Choosing moments to bound the energy of a seven-site cluster with nine bonds in the extended Hubbard model

The seven sites have one orbital each, and the nine bonds are 1–2–3, 4–5–6, 1–3, 1–6, 2–4, 2–5 and 2–7. The Hamiltonian is H = −t Σ hᵢⱼ + U Σ nᵢ↑nᵢ↓ + V Σ (nᵢ − 1)(nⱼ − 1), where hᵢⱼ = Σσ (c†ᵢσ cⱼσ + h.c.) hops along a bond. Here t = −1, U = 2 and V = 1 on the bonds, so energies are in units of |t|.

E₀ is the lowest energy of this finite lattice model with five electrons. Which of 10 families of constraints raise a lower bound on it most?

Bounds are rounded outwards (lower ones down, upper ones up), and in the table of candidates, shares between 1.5% and 2% are rounded down. Unless stated otherwise, gaps and percentages come from the printed numbers.

The one-electron levels are −2.151, −1.510, −1, 0, 0.737, 1 and 2.924, so five free electrons leave an open shell, with one in the orbital at −1, at a total of −8.32. With the interaction, the best determinant found gives E₀ ≤ −7.6602, and a Lanczos vector of spin 1/2 over 735 determinants gives E₀ ≤ −7.8144. Their difference, 0.1542, serves as the correlation energy.

A ground state chosen with total Sᶻ = ½ makes the matrix ⟨A†B⟩ positive semidefinite for A, B in any list of operators, and has ⟨A†(Σnᵢ − 5)⟩ = ⟨A†(Sᶻ − ½)⟩ = 0, so the least ⟨H⟩ under these conditions is a lower bound. The first list has 1, cᵢσ, nᵢ, nᵢ↑nᵢ↓, cᵢ↑cᵢ↓, the spins Sᵢ and their adjoints. Operators that lead to an impossible sector are set to annihilate the state. Averaging over the symmetry (1↔5, 3↔4) leaves 178 unknown moments, and the bound is −9.1718. No state has the optimal moments found. They make site 2 empty, single and double with probabilities p₀ = 0.408, p₁ = 0.000 and p₂ = 0.592, for which Cauchy–Schwarz limits √(⟨h₁₂⟩² + ⟨h₂₃⟩² + ⟨h₂₄⟩² + ⟨h₂₅⟩² + ⟨h₂₇⟩²) to √(8p₁)(√p₀ + √p₂) = 0.00, yet they have √(0.561² + 0.942² + 0.942² + 0.561² + 1.176²) = 1.95.

At site 1 the equations of motion are
  [c₁↑, H] = c₂↑ + c₃↑ + c₆↑ + 2n₁↓c₁↑ + φc₁↑,
  [n₁↓c₁↑, H] = 2n₁↓c₁↑ + φn₁↓c₁↑ + (n₁↓c₂↑ − S⁻₁c₂↓ + c†₂↓c₁↑c₁↓) + (n₁↓c₃↑ − S⁻₁c₃↓ + c†₃↓c₁↑c₁↓) + (n₁↓c₆↑ − S⁻₁c₆↓ + c†₆↓c₁↑c₁↓),
where φ = (n₂ − 1) + (n₃ − 1) + (n₆ − 1) is the potential of the other sites.
They suggest some of these 10 candidates, each taken together with adjoints, spin-rotated images and i ↔ j:
- Hubbard operators: nᵢ↓cᵢ↑ on the 7 sites
- bond hops: c†ᵢσ cⱼσ′ on the 9 bonds
- bond pairs: cᵢσ cⱼσ′ on the 9 bonds
- spin-dressed electrons: Sᶻᵢcⱼ↑ + S⁻ᵢcⱼ↓ on the 9 bonds
- charge-dressed electrons: nᵢcⱼ↑ on the 9 bonds
- spin-3/2 operators: S⁺ᵢcⱼ↓ on the 9 bonds
- assisted hops: Σσ (nᵢ,−σ − ½)c†ᵢσ cⱼσ on the 9 bonds
- distant spin dressings: Sᶻᵢcₖ↑ + S⁻ᵢcₖ↓ on the 11 pairs i, k two bonds apart
- distant hops: c†ᵢσ cₖσ′ on the 11 pairs i, k two bonds apart
- three-site density matrices: ρ ⪰ 0 on the 15 connected triples

Each round tries every candidate left. The table gives the share of the remaining gap that it closes, and the best is kept. A row ends when its family is kept. Nothing tried in round 6 reaches 2%, so we stop there. Figures for sets whose bounds aren't printed use unrounded values.

candidate | round 1 | round 2 | round 3 | round 4 | round 5 | round 6
Hubbard operators | 20% | 4% | 0% | 0.4% | 0% | 0%
bond hops | 85%
bond pairs | 28% | 20% | 25% | 12% | 7%
spin-dressed electrons | 2% | 7% | 0% | 0% | 0% | 0%
charge-dressed electrons | 41% | 9% | 0.3% | <0.1% | 1% | 0.1%
spin-3/2 operators | 1% | 4% | 1% | 0.4% | 0.5% | 0%
assisted hops | 15% | 15% | 29%
distant spin dressings | 1% | 1.5% | 0% | 0% | 0% | 0%
distant hops | 54% | 78%
three-site density matrices | 68% | 42% | 24% | 23%

round | added | moments | largest block | seconds for the kept set | E₀ ≥ | gap/correlation energy
1 | bond hops | 547 | 34 | 0.3 | −8.0236 | 136%
2 | distant hops | 1076 | 58 | 1.8 | −7.8612 | 30%
3 | assisted hops | 1869 | 78 | 5.1 | −7.8475 | 21%
4 | three-site density matrices | 2648 | 78 | 12 | −7.8399 | 17%
5 | bond pairs | 2652 | 78 | 14 | −7.8381 | 15%

Once the bond hops are in, the gain from three-site density matrices falls from 0.919 to 0.087. Leaving one family out of the final set multiplies its gap by 11 (bond hops), 3.8 (distant hops), 1.33 (assisted hops), 1.23 (three-site density matrices) and 1.08 (bond pairs).

Here are some uncertified moments of the optima found, beside the symmetry-averaged trial state's. Some spin correlations are left out.

moment | round 1 | round 2 | round 5 | trial state
⟨n₁⟩ | 0.780 | 0.785 | 0.784 | 0.785
⟨n₂⟩ | 1.271 | 1.297 | 1.305 | 1.312
⟨n₃⟩ | 0.589 | 0.572 | 0.567 | 0.565
⟨n₆⟩ | 0.713 | 0.730 | 0.736 | 0.737
⟨n₇⟩ | 0.278 | 0.259 | 0.257 | 0.251
⟨n₁↑n₁↓⟩ | 0.108 | 0.107 | 0.112 | 0.114
⟨n₂↑n₂↓⟩ | 0.401 | 0.413 | 0.422 | 0.426
⟨n₃↑n₃↓⟩ | 0.023 | 0.033 | 0.036 | 0.038
⟨n₆↑n₆↓⟩ | 0.083 | 0.098 | 0.101 | 0.102
⟨n₇↑n₇↓⟩ | 0.006 | 0.006 | 0.008 | 0.009
⟨h₁₂⟩ | −0.568 | −0.520 | −0.525 | −0.519
⟨h₁₃⟩ | −0.861 | −0.860 | −0.857 | −0.860
⟨h₁₆⟩ | −1.132 | −1.144 | −1.150 | −1.154
⟨h₂₃⟩ | −0.879 | −0.915 | −0.915 | −0.920
⟨h₂₇⟩ | −1.138 | −1.117 | −1.117 | −1.116
⟨S₁·S₂⟩ | – | – | −0.030 | −0.029
⟨S₁·S₃⟩ | – | – | −0.035 | −0.034
⟨S₁·S₆⟩ | – | – | −0.170 | −0.170
⟨S₂·S₃⟩ | – | – | −0.090 | −0.089
⟨S₂·S₇⟩ | – | – | −0.122 | −0.122

With the multipliers checked in interval arithmetic, the families kept give −7.8381 ≤ E₀ ≤ −7.8144. For other values of V, here is the bracket with the first list and Hubbard operators, and the share of it that one more family closes.

V | 0 | 0.25 | 0.5 | 2
E₀ ≤ | −6.868 | −7.016 | −7.218 | −9.901
E₀ ≥ | −7.115 | −7.450 | −7.851 | −12.087
bond hops | 31% | 60% | 71% | 72%
bond pairs | 0% | 18% | 16% | 28%
spin-dressed electrons | 60% | 25% | 12% | 5%
charge-dressed electrons | 39% | 67% | 76% | 76%
spin-3/2 operators | 9% | 5% | 2% | 1%
assisted hops | 5% | 19% | 17% | 11%
distant spin dressings | 28% | 13% | 6% | 2%
distant hops | 0% | 25% | 35% | 43%
three-site density matrices | 56% | 63% | 64% | 69%